Ising model on the hyperkagome lattice, with J₁, J₂, J₂″, J₂‴ and h

The infinite hyperkagome lattice has sites (1,−1,−1), (2,0,−1), (−1,1,−1), (1,0,0), (0,1,0), (−1,2,0), (−1,−1,1), (0,0,1), (2,2,1), (0,−1,2), (2,1,2), (1,2,2), repeated with periods (4,0,0), (0,4,0) and (0,0,4), with metric R² = x² + y² + z². Each site has a spin σ = ±1, and H = Σ J σᵢσⱼ − Σ h σᵢ, counting each pair once, with couplings labelled by symmetry class.

class | R² | example | pairs per site
1 | 2 | (1,0,0) to (0,1,0) | 2
2 | 6 | (2,0,−1) to (0,1,0) | 2
2″ | 6 | (0,1,0) to (2,2,1) | 1
2‴ | 6 | (1,0,0) to (2,2,1) | 1

Bound the ground-state energy per site, E₀, for (J₁, J₂, J₂″, J₂‴, h) = (3, 1, 2, 3, 1), (4, 1, 1, 1, 17) and (8, 3, −5, −4, 5).

With spatial averages M = ⟨σ⟩ and C = ⟨σᵢσⱼ⟩, the energy per site is E = 2J₁C₁ + 2J₂C₂ + J₂″C₂″ + J₂‴C₂‴ − hM. An inequality that holds in every state of a small cluster can be averaged over all the cluster's symmetry images. That makes it a linear constraint on these moments in any configuration, periodic or not. Below, a, b, c, … are the values on a cluster's sites, in order, and brackets give the classes of their pairs. Each step adds a constraint that the last optimum violates, and minimizes E again. The steps were picked from a wider search, with the final certificate known.

For (3, 1, 2, 3, 1), E = −M + 6C₁ + 2C₂ + 2C₂″ + 3C₂‴. Term by term, E ≥ −14 at the moments (M, C₁, C₂, C₂″, C₂‴) = (1, −1, −1, −1, −1).
On the pair a (1,0,0), b (2,2,1) [in class 2‴], L₁ = ⟨(1−a)(1−b)⟩ = 1 − 2M + C₂‴ ≥ 0. It was −2 at the last optimum; now linear programming gives E ≥ −13 at (0, −1, −1, −1, −1).
On the triangle a (1,0,0), b (0,1,0), c (2,2,1) [ab in class 1; bc in 2″; ac in 2‴], ⟨(a+b+c)²⟩ = 3 + 2C₁ + 2C₂″ + 2C₂‴ ≥ 1, as the sum is odd, so L₂ = 1 + C₁ + C₂″ + C₂‴ ≥ 0. It was −2; now E ≥ −9 at (0, −1, −1, 1, −1).
On (1,0,0), (0,1,0), (0,0,1) [all pairs in class 1], (a+b+c)² ≥ 1 gives L₃ = 1 + 3C₁ ≥ 0. It was −2; now E ≥ −19/3 at (0, −1/3, −1, 1/3, −1).
On (−1,2,0), (0,0,1), (−2,1,2) [ab, ac in 2; bc in 2‴], (a+b+c)² ≥ 1 gives L₄ = 1 + 2C₂ + C₂‴ ≥ 0. It was −2; now E ≥ −5 at (2/3, −1/3, −2/3, −1, 1/3).
On (0,1,0), (2,2,1) [in class 2″], L₅ = ⟨(1−a)(1−b)⟩ = 1 − 2M + C₂″ ≥ 0. It was −4/3; now E ≥ −14/3 at (1/3, −1/3, −1/3, −1/3, −1/3).
On a (−2,0,−1), b (−1,1,−1), c (1,0,0), d (0,1,0), e (−1,−1,1), f (0,0,1), add these lines, whose means follow the arrows:
  −(a + b + c + d + e + f) → −6M
  ab + bd + cd + cf + df + ef → 6C₁
  ad + bc + de → 3C₂
  ae → C₂‴
Over 2⁶ states the least sum is −4, so L₆ = 4 − 6M + 6C₁ + 3C₂ + C₂‴ ≥ 0. It was −4/3; now E ≥ −94/21 at (1/7, −1/3, −1/7, 1/21, −5/7).
The certificate is E + 94/21 = (1/14)L₁ + 2L₂ + (22/21)L₃ + (11/14)L₄ + (1/7)L₆, in which no term is negative. From above, a search of periodic cells suggests σ = −1 only at (0,0,−11), (2,2,−11), (3,3,−11), (3,1,−9), (1,3,−9), (0,1,−8), (3,3,−7), (2,1,−6), (0,3,−6), (1,0,−4), (0,1,−4), (3,2,−4), (2,1,−2), (0,3,−2), (2,0,−1), (0,1,0), (0,0,1), (2,2,1), (2,0,3), (3,1,3), (1,3,3), (0,0,5), (2,2,5), (1,2,6), (2,0,7), (1,0,8), (3,2,8), (2,1,10), (1,2,10), (0,3,10), (1,0,12), (3,2,12), (3,3,13), (1,2,14), (3,1,15), (1,3,15), with periods (4,0,0), (0,4,0), (0,0,28) (84-site cell). Per cell 112 of 168, 96 of 168, 40 of 84 and 72 of 84 pairs are antiparallel, which matches the optimum, so E₀ = −94/21.
Relative to the ordering energy (a uniformly random configuration’s energy minus this one’s), 94/21, the gap went 213%, 190%, 101%, 41%, 12%, 4.3%, 0, and dropping one constraint reopens it to 0.53% (L₁), 56% (L₂), 45% (L₃), 34% (L₄) or 4.3% (L₆). For general couplings the multipliers are (12J₂‴ + h − 12J₂ − 12J₂″)/14 on L₁, J₂″ on L₂, (14J₁ − 12J₂ − 19J₂″ + 12J₂‴ − 6h)/21 on L₃, (8J₂ − 6J₂″ + 6J₂‴ − 3h)/14 on L₄ and (2J₂ + 2J₂″ − 2J₂‴ + h)/7 on L₆. Varying h alone, the proof holds for 0 ≤ h ≤ 14/3.

For (4, 1, 1, 1, 17), E = −17M + 8C₁ + 2C₂ + C₂″ + C₂‴. With L₁ to L₆, E ≥ −47/3 at (1, −1/3, 1, 1, 1).
On (1,0,0), (0,1,0) [in class 1], L₇ = ⟨(1−a)(1−b)⟩ = 1 − 2M + C₁ ≥ 0. It was −4/3; now E ≥ −47/5 at (3/5, 1/5, −3/5, 1/5, 1/5).
On (2,0,−1), (0,1,0) [in class 2], L₈ = ⟨(1−a)(1−b)⟩ = 1 − 2M + C₂ ≥ 0. It was −4/5; now E ≥ −9 at (3/7, −1/7, −1/7, −1/7, −1/7).
On a (−2,0,−1), b (−1,−2,0), c (1,0,0), d (0,1,0), e (−1,−1,1), f (0,0,1), add:
  −(b + c) − 2(a + d + e + f) → −10M
  be + cd + cf + df + ef → 5C₁
  ad + de → 2C₂
  ab → C₂″
  ae → C₂‴
  af − bc → 0, in a further class 3, with R² = 8
Over 2⁶ states the least sum is −5, so L₉ = 5 − 10M + 5C₁ + 2C₂ + C₂″ + C₂‴ ≥ 0. It was −4/7; now E ≥ −17/2 at (1/2, 0, 0, 0, 0).
The certificate is E + 17/2 = (1/8)L₁ + (1/8)L₅ + (29/8)L₇ + (1/4)L₈ + (7/8)L₉. Take σ = −1 only where x − y + z ≡ 3 mod 4 (12-site cell). Per cell 12 of 24, 12 of 24, 6 of 12 and 6 of 12 pairs are antiparallel, which matches the optimum, so E₀ = −17/2.
Relative to the ordering energy, 17/2, the gap went 84%, 11%, 5.9%, 0, and dropping one constraint reopens it to 2.0% (L₁), 2.0% (L₅), 34% (L₇), 5.9% (L₈) or 5.9% (L₉). As C₂‴ = (3/4)L₁ − (1/4)L₅ − (5/4)L₇ − (1/2)L₈ + (1/4)L₉, any configuration within ε of E₀ has −2ε ≤ C₂‴ ≤ 6ε.

For (8, 3, −5, −4, 5), E = −5M + 16C₁ + 6C₂ − 5C₂″ − 4C₂‴. With L₁ to L₉, E ≥ −61/3 at (0, −1/3, −1, 1, 1).
On the sites of L₂, (a+b−c)² ≥ 1 gives L₁₀ = 1 + C₁ − C₂″ − C₂‴ ≥ 0. It was −4/3; now E ≥ −41/3 at (0, −1/3, −1, −1/3, 1).
On (2,0,−1), (1,0,0), (0,1,0) [ab, bc in 1; ac in 2], (a+b+c)² ≥ 1 gives L₁₁ = 1 + 2C₁ + C₂ ≥ 0. It was −2/3; now E ≥ −58/5 at (1/5, −1/5, −3/5, 3/5, 1/5).
On a (2,0,−1), b (3,1,−1), c (1,0,0), d (0,1,0), e (2,2,1), add:
  −(a + b + c + d) → −4M
  ab + ac + cd → 3C₁
  ad + bc + be → 3C₂
  −de → −C₂″
Over 2⁵ states the least sum is −3, so L₁₂ = 3 − 4M + 3C₁ + 3C₂ − C₂″ ≥ 0. It was −4/5; now E ≥ −34/3 at (1/3, −1/3, −1/3, −1/3, 1).
On a (2,0,−1), b (3,1,−1), c (1,0,0), d (0,1,0), e (3,2,0), f (0,0,1), g (2,2,1), k (2,1,2), l (1,2,2), add:
  −(d + f + k + l) − 2(a + c + e + g) − 4b → −16M
  2(ab + ac + be + cd + eg + gk) + cf + df + gl + kl → 16C₁
  2(ad + bc + bg + ek) → 8C₂
  −(ck + dg) → −2C₂″
  −(dl + fk) → −2C₂‴
Over 2⁹ states the least sum is −12, so L₁₃ = 6 − 8M + 8C₁ + 4C₂ − C₂″ − C₂‴ ≥ 0. It was −4/3; now E ≥ −67/6 at (1/6, −1/3, −1/3, 1/3, 1/3).
The certificate is E + 67/6 = (25/24)L₃ + (31/8)L₁₀ + (5/2)L₁₁ + L₁₂ + (1/8)L₁₃. Take σ = −1 only at (0,3,−2), (2,0,−1), (1,3,−1), (−1,2,0), (3,2,0), (0,5,0), (0,0,1), (2,6,1), (1,−2,2), (1,2,2), (0,3,2), (1,−1,3), (−1,1,3), (3,1,3), (0,1,4), with periods (4,0,4), (0,4,4), (4,4,−4) (36-site cell). Per cell 48 of 72, 48 of 72, 12 of 36 and 12 of 36 pairs are antiparallel, which matches the optimum, so E₀ = −67/6.
Relative to the ordering energy, 67/6, the gap went 82%, 22%, 3.9%, 1.5%, 0, and dropping one constraint reopens it to 2.6% (L₃), 46% (L₁₀), 15% (L₁₁), 3.7% (L₁₂) or 1.5% (L₁₃). The simpler choice of σ = −1 only where 2x + z ≡ 0, 1 mod 4 (12-site cell) has moments (0, −1/3, −1/3, 1, −1/3), so the certificate's nonzero term is L₁₃ = 4/3, and it lies (1/8)·(4/3) = 1/6 above the lower bound.

The searches whose results were kept took 0.8 s.